Gap between bands −2 and −1 of a Dirac cone in a hexagonal superlattice with plane group p6mm

In the infinite plane, H = σ·p + U + mσz with p = −i∇ and

U = 0
m = 0.5 − 0.2 C₁ + 0.1 C₂
C₁ = cos x + cos y + cos(x − y)
C₂ = cos(2x − y) + cos(x − 2y) + cos(x + y)

The coordinates are the phases of the reciprocal basis vectors b₁ and b₂, the second anticlockwise of the first, and energies are in units of ħ|b₁| times the cone's velocity. Reciprocal vectors G = (h, j) have integer entries, and |G|² = h² + hj + j². Number the bands in order as …, −1, 1, …, continuing from the bare cones. Bound Δ = min E₋₁(k) − max E₋₂(k).

Bounds, including those on ‖W‖ and |k| below, are rounded outwards (lower ones down, upper ones up). Percentages and bounds on Δ come from the printed numbers.

Subdivision bounds the two entries of W = U + mσz: 0.14 ≤ 0.5 − 0.2 C₁ + 0.1 C₂ ≤ 1.11 and −1.11 ≤ −0.5 + 0.2 C₁ − 0.1 C₂ ≤ −0.14. So ‖W‖ ≤ 1.11.

H has no lowest level, so a truncated matrix A gives no bound by itself. In the window |E| < 1.2, and for |k| ≤ 0.578, an omitted wave keeps a margin d = |G| − 0.578 − 1.11 − 1.2. If every d is positive, the omitted block of H − E has an inverse between ±1/d, even while W is being switched on. So by the Schur complement, with N states kept, bands −2 and −1 lie between levels N/2 − 1 and N/2 of A − R and the same levels of A + R, where R = Σ W|p⟩⟨p|W/d over the omitted states. A bound counts only if it falls inside the window. Where a coarse search puts the edges:

states | least d | E₋₂ at M, in A | certified | E₋₁ at K, in A | certified
14 | (√3 − 0.578) − 2.31 ≈ −1.16 | −0.7860 | no bound | −0.5839 | no bound
38 | (√7 − 0.578) − 2.31 ≈ −0.24 | −0.7722 | no bound | −0.5871 | no bound
86 | (√13 − 0.578) − 2.31 ≈ 0.72 | −0.77205 | [−0.77213, −0.77198] | −0.58708 | [−0.58712, −0.58704]

In A, E₋₂ is too low with 14 or 38 states, and E₋₁ is too high with 14 states. The lattice's symmetries, with the spin turned to match and time reversed for each reflection, leave 1/12 of the zone, a triangle with corners Γ = (0, 0), M = (1/2, 0) and K = (1/3, 1/3).

k | bare cones | E₋₂ | E₋₁
Γ | −1.00, 0 | [−0.999, −0.998] | [−0.445, −0.444]
M | −0.50, −0.50 | [−0.773, −0.771] | [−0.568, −0.567]
K | −0.58, −0.58 | [−0.788, −0.786] | [−0.588, −0.587]

A is affine in k. On a triangle, the top Ritz value of A + R in the centre's states up to band −2 is convex, and so greatest at a corner. Six triangles give E₋₂ ≤ −0.748:

corners | top Ritz value there
Γ, (1/4, 0), (1/6, 1/6) | −0.988, −0.874, −0.855
(1/6, 1/6), (1/3, 1/12), K | −0.846, −0.801, −0.748
(1/4, 0), (1/3, 1/12), (1/6, 1/6) | −0.873, −0.800, −0.860
(1/4, 0), (3/8, 0), (1/3, 1/12) | −0.872, −0.803, −0.803
(1/3, 1/12), M, K | −0.790, −0.759, −0.759
(3/8, 0), M, (1/3, 1/12) | −0.802, −0.756, −0.802

For E₋₁, add to A − R a large multiple of the projector on the centre's states up to band −2. By its rank, the least eigenvalue is still at most the level that bounds E₋₁. That is concave, and so least at a corner. Six triangles give E₋₁ ≥ −0.611:

corners | least eigenvalue there
Γ, (1/4, 0), (1/6, 1/6) | −0.450, −0.498, −0.514
(1/6, 1/6), (1/3, 1/12), (1/4, 1/4) | −0.514, −0.548, −0.569
(1/4, 0), M, (1/6, 1/6) | −0.500, −0.605, −0.516
(1/4, 1/4), (1/3, 1/12), K | −0.566, −0.556, −0.611
(1/3, 1/12), (5/12, 1/6), K | −0.563, −0.580, −0.605
(1/3, 1/12), M, (5/12, 1/6) | −0.557, −0.574, −0.583

Conversely, E₋₂ ≥ −0.77213 at M and E₋₁ ≤ −0.58704 at K, so Δ ≤ 0.18509. The slack is the distance to that, as a share of its size. Now bisect the worst cell repeatedly, each half keeping its parent's bound if that is better.

triangles | max E₋₂ ≤ | min E₋₁ ≥ | Δ ≥ | slack | time
6 + 6 | −0.748 | −0.611 | 0.137 | 26% | 0.2 s
24 + 24 | −0.77169 | −0.58721 | 0.18448 | 0.33% | 0.7 s

So 0.18448 ≤ Δ ≤ 0.18509. Discarding the cells whose bounds rule them out puts the maximum within 0.037 of M and the minimum within 0.019 of K, up to symmetry, so the gap is indirect.